CO₃²⁹⁺ as an irregular planar cluster: a two-sided bound from Temple's inequality, with the next level bounded by Sturmians

An electron moves around these fixed nuclei, with positions (x, y, z) in bohr:
  1: charge 6 at (−0.07, 0.19, 0)
  2: charge 8 at (0.01, 0, 0)
  3: charge 8 at (0.25, −0.01, 0)
  4: charge 8 at (−0.24, −0.06, 0)
E is the ground-state energy. In atomic units, without the constant repulsion between the nuclei, H = −∇²/2 + V, where V is the sum over the nuclei of −(charge)/(distance from the nucleus). Write Δ for ∇².
A variational calculation with many Gaussians gives E ≈ −125.56 (computed). It guides the search, but the proof does not rely on it. The task is to bound E from both sides, without a basis set. Proved bounds are rounded outwards at each step, and the window comes from the printed bounds.

Let E₁ be the next level among states that are even in z, as the lowest one is. On these states (H − E)(H − E₁) ≥ 0, as no level lies between. For a trial state with mean ⟨H⟩ < E₁ and variance σ² = ⟨H²⟩ − ⟨H⟩², that gives
  ⟨H⟩ − σ²/(E₁ − ⟨H⟩) ≤ E ≤ ⟨H⟩ (Temple's inequality).
E₁ may be replaced by a proved lower bound that is still above ⟨H⟩, but not by a variational estimate, which is too high. So first bound E₁ from below.

Let T = (k² − ∇²)/2. By the Birman–Schwinger principle, H has as many levels below −k²/2 as −kT⁻¹V has eigenvalues above k. For one nucleus of charge Z, that operator's eigenvalues are Z/n, and its eigenfunctions are the Sturmians of shell n, which are hydrogen-like orbitals that all have the exponent k. Keep the shells n ≤ N on each nucleus, and raise its other eigenvalues to Z/(N + 1). In the inner product ⟨f|T|g⟩, that gives
  −kT⁻¹V ≤ C + F,
where the number C is the sum of Z/(N + 1) over the nuclei, and F is the sum of Z(1/n − 1/(N + 1)) times the projection on each shell that is kept. F has finite rank, so its eigenvalues are those of a small matrix of the Sturmians' overlaps. These are polynomials times exponentials, such as (1 + kR) exp(−kR) for two 1s Sturmians a distance R apart. If C plus F's second largest eigenvalue on these states is at most k, then E₁ ≥ −k²/2. Here are the smallest such k, rounded up, as shells are added:
  N | size of the matrix | C | k | F's two largest eigenvalues | −k²/2, rounded down
  1 | 4 | 15.000 | 19 | 4.356, 3.998 | −181
  2 | 16 | 10.000 | 15.6 | 6.944, 5.593 | −122
  3 | 40 | 7.500 | 14.4 | 9.333, 6.898 | −104
At k = 14.4, the condition was verified in interval arithmetic, which proves E₁ ≥ −104.

Terms that are alike share a coefficient, and are written as sums:
  Σ is over all the nuclei
  Σ_A is over nucleus 1
  Σ_B is over nucleus 2
  Σ_C is over nucleus 3
  Σ_D is over nucleus 4
  Σ_K is over the pair (1, 2), 0.21 apart
  Σ_L is over the pair (2, 3), 0.24 apart
  Σ_M is over the pair (2, 4), 0.26 apart
  Σ_N is over the pair (1, 4), 0.30 apart
  Σ_T is over the triple (1, 2, 4)
Inside a sum, a, b and d are the electron's distances from the first, second and third nucleus. So |∇a| = 1 and Δa = 2/a, and c = ∇a·∇b is the cosine of the angle between the directions to the two nuclei. Also r² = x² + y² + z².

Now take ψ = P, with P a combination of Slater-like functions, so that Hψ = VP − ΔP/2. The variance is the mean square of Hψ/ψ − ⟨H⟩, the deviation of the local energy. The tables of regions show where that is large, but do not steer the search. Each round scans a fixed list of functions, with exponents and constants sized from the variational calculation, skipping any that are nearly combinations of those in use. Of the candidates that do not raise ⟨H⟩ too far, it keeps the one that gives the least σ². The others shown are sampled afterwards, favouring a low σ² or ⟨H⟩ but leaving out near-ties with the one kept. These rounds are only computed, and the last state is then treated rigorously.

Using the computed E, draw an exponent at random near 0.9√(−2E), and round it. Start with equal orbitals on all the nuclei, P = Σ(exp(−15a)).
Then ⟨H⟩ ≈ −106.91 and σ² ≈ 8600. Temple's correction is about 8600/2.9 ≈ 3000.

Round 1. The variance comes from these regions:
  region | probability | share of σ² | mean deviation there
  within 0.1 of nucleus 1 | 13% | 33% | 60
  within 0.1 of nucleus 2 | 16% | 15% | −2
  within 0.1 of nucleus 3 | 11% | 21% | 50
  within 0.1 of nucleus 4 | 12% | 20% | 50
  elsewhere | 48% | 11% | −40
Some of the candidates have these Laplacians:
  f = Σ_D(exp(−15a)/(0.1 + a)), Δf = Σ_D((−30/(a(0.1 + a)) + 225/(0.1 + a) − 2/(a(0.1 + a)²) + 30/(0.1 + a)² + 2/(0.1 + a)³) exp(−15a)).
  f = Σ_K((a + b)² exp(−7.5a − 7.5b)), Δf = Σ_K((4(a + b)/a − 15(a + b)²/a + 4(a + b)/b − 15(a + b)²/b + 4(1 + c) − 60(1 + c)(a + b) + 112.5(1 + c)(a + b)²) exp(−7.5a − 7.5b)).
  f = exp(−20√(0.05 + r²)), Δf = (400r²/(0.05 + r²) + 20r²/((0.05 + r²)√(0.05 + r²)) − 60/√(0.05 + r²)) exp(−20√(0.05 + r²)).
  f = Σ_K((a + b) exp(−7.5a − 7.5b)), Δf = Σ_K((2/a − 15(a + b)/a + 2/b − 15(a + b)/b − 30(1 + c) + 112.5(1 + c)(a + b)) exp(−7.5a − 7.5b)).
  f = Σ_L((a + b) exp(−7.5a − 7.5b)), Δf = Σ_L((2/a − 15(a + b)/a + 2/b − 15(a + b)/b − 30(1 + c) + 112.5(1 + c)(a + b)) exp(−7.5a − 7.5b)).
  f = Σ_K((a − b) exp(−15a)), Δf = Σ_K((2/a − 2/b − 60 + 30b/a + 225a − 225b + 30c) exp(−15a)).
With the coefficients that minimize σ² for each of the 90 candidates, the results include:
  function | its coefficient | ⟨H⟩ | σ²
  Σ_D(exp(−15a)/(0.1 + a)) | −0.041 | −108.66 | 7550
  Σ_K((a + b)² exp(−7.5a − 7.5b)) | 76 | −115.91 | 819
  exp(−20√(0.05 + r²)) | 160 | −123.50 | 907
  Σ_K((a + b) exp(−7.5a − 7.5b)) | 47 | −120.23 | 436
  Σ_L((a + b) exp(−7.5a − 7.5b)) | 53 | −117.04 | 507
  Σ_K((a − b) exp(−15a)) | 3.1 | −111.43 | 6080
Keep Σ_K((a + b) exp(−7.5a − 7.5b)). Rounded, P = Σ(exp(−15a)) + 50 Σ_K((a + b) exp(−7.5a − 7.5b)).
Then ⟨H⟩ ≈ −120.1 and σ² ≈ 440. Temple's correction is about 440/16 ≈ 28.

Round 2. The variance comes from these regions:
  region | probability | share of σ² | mean deviation there
  within 0.1 of nucleus 1 | 14% | 14% | 15
  within 0.1 of nucleus 2 | 15% | 38% | −25
  within 0.1 of nucleus 3 | 2% | 8% | −13
  within 0.1 of nucleus 4 | 2% | 7% | −21
  in between | 65% | 33% | 3
  over 0.3 from every nucleus | 2% | under 0.5% | 8
Some of the candidates have these Laplacians:
  f = Σ_L(exp(−7.5a − 7.5b)), Δf = Σ_L((−15/a − 15/b + 112.5(1 + c)) exp(−7.5a − 7.5b)).
  f = Σ_C(exp(−15a)/(0.1 + a)), Δf = Σ_C((−30/(a(0.1 + a)) + 225/(0.1 + a) − 2/(a(0.1 + a)²) + 30/(0.1 + a)² + 2/(0.1 + a)³) exp(−15a)).
  f = Σ_C(exp(−20a)), Δf = Σ_C((400 − 40/a) exp(−20a)).
  f = Σ_K(exp(−3a − 12b)), Δf = Σ_K((−6/a − 24/b + 153 + 72c) exp(−3a − 12b)).
  f = Σ_B(exp(−15a)), Δf = Σ_B((225 − 30/a) exp(−15a)).
With the coefficients that minimize σ² for each of the 89 candidates, the results include:
  function | its coefficient | ⟨H⟩ | σ²
  Σ_L(exp(−7.5a − 7.5b)) | 8.5 | −122.52 | 300
  Σ_C(exp(−15a)/(0.1 + a)) | −0.033 | −120.32 | 401
  Σ_C(exp(−20a)) | −0.39 | −120.28 | 401
  Σ_K(exp(−3a − 12b)) | 5.4 | −122.07 | 217
  Σ_B(exp(−15a)) | 2.0 | −121.63 | 271
Keep Σ_K(exp(−3a − 12b)). Rounded, P = Σ(exp(−15a)) + 60 Σ_K((a + b) exp(−7.5a − 7.5b)) + 5 Σ_K(exp(−3a − 12b)).
Then ⟨H⟩ ≈ −122.0 and σ² ≈ 220. Temple's correction is about 220/18 ≈ 12.

Round 3. The variance comes from these regions:
  region | probability | share of σ² | mean deviation there
  within 0.1 of nucleus 1 | 12% | 12% | 10
  within 0.1 of nucleus 2 | 21% | 7% | −5
  within 0.1 of nucleus 3 | 1% | 10% | −30
  within 0.1 of nucleus 4 | 2% | 12% | −35
  in between | 63% | 58% | 1
  over 0.3 from every nucleus | 1% | 1% | 8
Some of the candidates have these Laplacians:
  f = Σ_L(ab exp(−10a − 10b)), Δf = Σ_L((2a/b + 2b/a − 20a(2 + c) − 20b(2 + c) + 2c + 200ab(1 + c)) exp(−10a − 10b)).
  f = Σ_N((b² − a²) exp(−40b)), Δf = Σ_N((80a²/b − 240b − 1600a² + 160ac + 1600b²) exp(−40b)).
  f = Σ_D(exp(−15a)/(0.5 + a)), Δf = Σ_D((−30/(a(0.5 + a)) + 225/(0.5 + a) − 2/(a(0.5 + a)²) + 30/(0.5 + a)² + 2/(0.5 + a)³) exp(−15a)).
With the coefficients that minimize σ² for each of the 88 candidates, the results include:
  function | its coefficient | ⟨H⟩ | σ²
  Σ_L(ab exp(−10a − 10b)) | 270 | −123.39 | 163
  Σ_L((a + b) exp(−7.5a − 7.5b)) | 30 | −123.85 | 124
  Σ_N((b² − a²) exp(−40b)) | no gain (meaning under about 1%)
  Σ_D(exp(−15a)/(0.5 + a)) | no gain
Keep Σ_L((a + b) exp(−7.5a − 7.5b)). Rounded, P = Σ(exp(−15a)) + 40 Σ_K((a + b) exp(−7.5a − 7.5b)) + 5 Σ_K(exp(−3a − 12b)) + 30 Σ_L((a + b) exp(−7.5a − 7.5b)).
Then ⟨H⟩ ≈ −123.8 and σ² ≈ 130. Temple's correction is about 130/20 ≈ 6.5.

Round 4. The variance comes from these regions:
  region | probability | share of σ² | mean deviation there
  within 0.1 of nucleus 1 | 8% | 8% | 4
  within 0.1 of nucleus 2 | 21% | 9% | −5
  within 0.1 of nucleus 3 | 4% | 9% | −9
  within 0.1 of nucleus 4 | 1% | 16% | −32
  in between | 64% | 56% | 2
  over 0.3 from every nucleus | 2% | 2% | 10
Some of the candidates have these Laplacians:
  f = r² exp(−15√(0.05 + r²)), Δf = (6 + 225r⁴/(0.05 + r²) + 15r⁴/((0.05 + r²)√(0.05 + r²)) − 105r²/√(0.05 + r²)) exp(−15√(0.05 + r²)).
  f = Σ_C(a exp(−20a)), Δf = Σ_C((2/a − 80 + 400a) exp(−20a)).
  f = Σ_N((a − b) exp(−15a)), Δf = Σ_N((2/a − 2/b − 60 + 30b/a + 225a − 225b + 30c) exp(−15a)).
With the coefficients that minimize σ² for each of the 87 candidates, the results include:
  function | its coefficient | ⟨H⟩ | σ²
  r² exp(−15√(0.05 + r²)) | −210 | −123.88 | 114
  Σ_T(exp(−5a − 5b − 5d)) | 11 | −124.73 | 74.7
  Σ_L(exp(−7.5a − 7.5b)) | 5.7 | −123.87 | 98.6
  Σ_C(a exp(−20a)) | −2.6 | −123.85 | 123
  Σ_N((a − b) exp(−15a)) | 0.45 | −123.90 | 123
Keep Σ_T(exp(−5a − 5b − 5d)). Rounded, P = Σ(exp(−15a)) + 20 Σ_K((a + b) exp(−7.5a − 7.5b)) + 4.7 Σ_K(exp(−3a − 12b)) + 30 Σ_L((a + b) exp(−7.5a − 7.5b)) + 11 Σ_T(exp(−5a − 5b − 5d)).
Then ⟨H⟩ ≈ −124.8 and σ² ≈ 76. Temple's correction is about 76/21 ≈ 3.6.

Round 5. The variance comes from these regions:
  region | probability | share of σ² | mean deviation there
  within 0.1 of nucleus 1 | 8% | 10% | 7
  within 0.1 of nucleus 2 | 22% | 24% | −3
  within 0.1 of nucleus 3 | 4% | 10% | −5
  within 0.1 of nucleus 4 | 3% | 9% | −13
  in between | 62% | 46% | 1
  over 0.3 from every nucleus | 1% | 1% | 7
Some of the candidates have these Laplacians:
  f = Σ_N(exp(−7.5a − 7.5b)/(a + b)), Δf = Σ_N((−15/(a(a + b)) − 15/(b(a + b)) + 112.5(1 + c)/(a + b) − 2/(a(a + b)²) − 2/(b(a + b)²) + 30(1 + c)/(a + b)² + 4(1 + c)/(a + b)³) exp(−7.5a − 7.5b)).
  f = Σ_L(exp(−3a − 12b)), Δf = Σ_L((−6/a − 24/b + 153 + 72c) exp(−3a − 12b)).
  f = Σ_C(a exp(−40a)), Δf = Σ_C((2/a − 160 + 1600a) exp(−40a)).
  f = Σ_L((b² − a²) exp(−20b)), Δf = Σ_L((40a²/b − 120b − 400a² + 80ac + 400b²) exp(−20b)).
  f = Σ_L(exp(−7.5a − 15b)), Δf = Σ_L((−15/a − 30/b + 281.25 + 225c) exp(−7.5a − 15b)).
With the coefficients that minimize σ² for each of the 86 candidates, the results include:
  function | its coefficient | ⟨H⟩ | σ²
  Σ_N(exp(−7.5a − 7.5b)/(a + b)) | −0.60 | −124.80 | 71.8
  Σ_L(exp(−3a − 12b)) | 1.5 | −124.66 | 67.0
  Σ_C(a exp(−40a)) | no gain
  Σ_L((b² − a²) exp(−20b)) | no gain
  exp(−20√(0.05 + r²)) | 58 | −125.03 | 58.4
  Σ_L(exp(−7.5a − 7.5b)) | 6.7 | −124.90 | 43.5
  Σ_L(exp(−7.5a − 15b)) | 4.6 | −124.75 | 56.6
Keep Σ_L(exp(−7.5a − 7.5b)). Rounded, P = Σ(exp(−15a)) + 26 Σ_K((a + b) exp(−7.5a − 7.5b)) + 5 Σ_K(exp(−3a − 12b)) + 20 Σ_L((a + b) exp(−7.5a − 7.5b)) + 13 Σ_T(exp(−5a − 5b − 5d)) + 7 Σ_L(exp(−7.5a − 7.5b)).
Then ⟨H⟩ ≈ −124.9 and σ² ≈ 44. Temple's correction is about 44/21 ≈ 2.1.

Round 6. The variance comes from these regions:
  region | probability | share of σ² | mean deviation there
  within 0.1 of nucleus 1 | 8% | 9% | 5
  within 0.1 of nucleus 2 | 23% | 18% | −2
  within 0.1 of nucleus 3 | 4% | 2% | 3.8
  within 0.1 of nucleus 4 | 2% | 15% | −16
  in between | 62% | 55% | within ±0.5
  over 0.3 from every nucleus | 1% | 1% | 4
Some of the candidates have these Laplacians:
  f = Σ_N(exp(−15a)/(0.5 + b)), Δf = Σ_N((−30/(a(0.5 + b)) + 225/(0.5 + b) − 2/(b(0.5 + b)²) + 30c/(0.5 + b)² + 2/(0.5 + b)³) exp(−15a)).
  f = y exp(−15√(0.05 + r²))/(0.05 + r²), Δf = (−75y/((0.05 + r²)√(0.05 + r²)) − 10y/(0.05 + r²)² + 225r²y/(0.05 + r²)² + 75r²y/((0.05 + r²)²√(0.05 + r²)) + 8r²y/(0.05 + r²)³) exp(−15√(0.05 + r²)).
  f = Σ_D(a² exp(−20a)), Δf = Σ_D((6 − 120a + 400a²) exp(−20a)).
  f = Σ_M(exp(−3a − 12b)), Δf = Σ_M((−6/a − 24/b + 153 + 72c) exp(−3a − 12b)).
  f = Σ_M(a exp(−15b)), Δf = Σ_M((2/a − 30a/b + 225a − 30c) exp(−15b)).
With the coefficients that minimize σ² for each of the 85 candidates, the results include:
  function | its coefficient | ⟨H⟩ | σ²
  Σ_N(exp(−15a)/(0.5 + b)) | −0.18 | −124.95 | 41.7
  y exp(−15√(0.05 + r²))/(0.05 + r²) | −5.3 | −125.09 | 35.3
  Σ_D(a² exp(−20a)) | 26 | −124.94 | 42.7
  Σ_M(exp(−3a − 12b)) | 1.6 | −125.12 | 37.5
  Σ_M(a exp(−15b)) | no gain
  exp(−20√(0.05 + r²)) | 58 | −125.10 | 31.0
Keep exp(−20√(0.05 + r²)). Rounded, P = Σ(exp(−15a)) + 20 Σ_K((a + b) exp(−7.5a − 7.5b)) + 5 Σ_K(exp(−3a − 12b)) + 20 Σ_L((a + b) exp(−7.5a − 7.5b)) + 10 Σ_T(exp(−5a − 5b − 5d)) + 5.9 Σ_L(exp(−7.5a − 7.5b)) + 58 exp(−20√(0.05 + r²)).
Then ⟨H⟩ ≈ −125.0 and σ² ≈ 32. Temple's correction is about 32/21 ≈ 1.5.

Round 7. The variance comes from these regions:
  region | probability | share of σ² | mean deviation there
  within 0.1 of nucleus 1 | 7% | 6% | 1
  within 0.1 of nucleus 2 | 24% | 13% | 0.1
  within 0.1 of nucleus 3 | 4% | 1% | 1.2
  within 0.1 of nucleus 4 | 2% | 28% | −19
  in between | 62% | 51% | within ±0.5
  over 0.3 from every nucleus | 1% | 1% | 1.5
Some of the candidates have these Laplacians:
  f = Σ_A(exp(−15a)), Δf = Σ_A((225 − 30/a) exp(−15a)).
  f = Σ_M(exp(−7.5a − 7.5b)/(a + b)), Δf = Σ_M((−15/(a(a + b)) − 15/(b(a + b)) + 112.5(1 + c)/(a + b) − 2/(a(a + b)²) − 2/(b(a + b)²) + 30(1 + c)/(a + b)² + 4(1 + c)/(a + b)³) exp(−7.5a − 7.5b)).
  f = Σ_K(exp(−15b)/(0.1 + a)), Δf = Σ_K((−30/(b(0.1 + a)) + 225/(0.1 + a) − 2/(a(0.1 + a)²) + 30c/(0.1 + a)² + 2/(0.1 + a)³) exp(−15b)).
  f = Σ_C(a³ exp(−15a)), Δf = Σ_C((12a − 120a² + 225a³) exp(−15a)).
With the coefficients that minimize σ² for each of the 84 candidates, the results include:
  function | its coefficient | ⟨H⟩ | σ²
  Σ_A(exp(−15a)) | −0.19 | −125.14 | 29.7
  Σ_M(exp(−7.5a − 7.5b)/(a + b)) | 0.46 | −125.18 | 26.7
  Σ_K(exp(−15b)/(0.1 + a)) | no gain
  r² exp(−15√(0.05 + r²)) | 160 | −125.21 | 28.3
  Σ_C(a³ exp(−15a)) | no gain
  Σ_M(exp(−3a − 12b)) | 1.4 | −125.29 | 25.6
Keep Σ_M(exp(−3a − 12b)). Rounded, P = Σ(exp(−15a)) + 23 Σ_K((a + b) exp(−7.5a − 7.5b)) + 6 Σ_K(exp(−3a − 12b)) + 20 Σ_L((a + b) exp(−7.5a − 7.5b)) + 12 Σ_T(exp(−5a − 5b − 5d)) + 7 Σ_L(exp(−7.5a − 7.5b)) + 60 exp(−20√(0.05 + r²)) + 1.4 Σ_M(exp(−3a − 12b)).
Then ⟨H⟩ ≈ −125.3 and σ² ≈ 26. Temple's correction is about 26/21 ≈ 1.2.
One more round still finds a gain, but only seven rounds were planned, so stop here.

For the last state kept, integration with interval arithmetic on boxes, with separate bounds at the nuclei and far away, gives −125.33 ≤ ⟨H⟩ ≤ −125.22 and σ² ≤ 26.4. Temple's correction is at most 26.4/21.2 ≤ 1.25, which proves −126.58 ≤ E ≤ −125.22, a window of 1.4.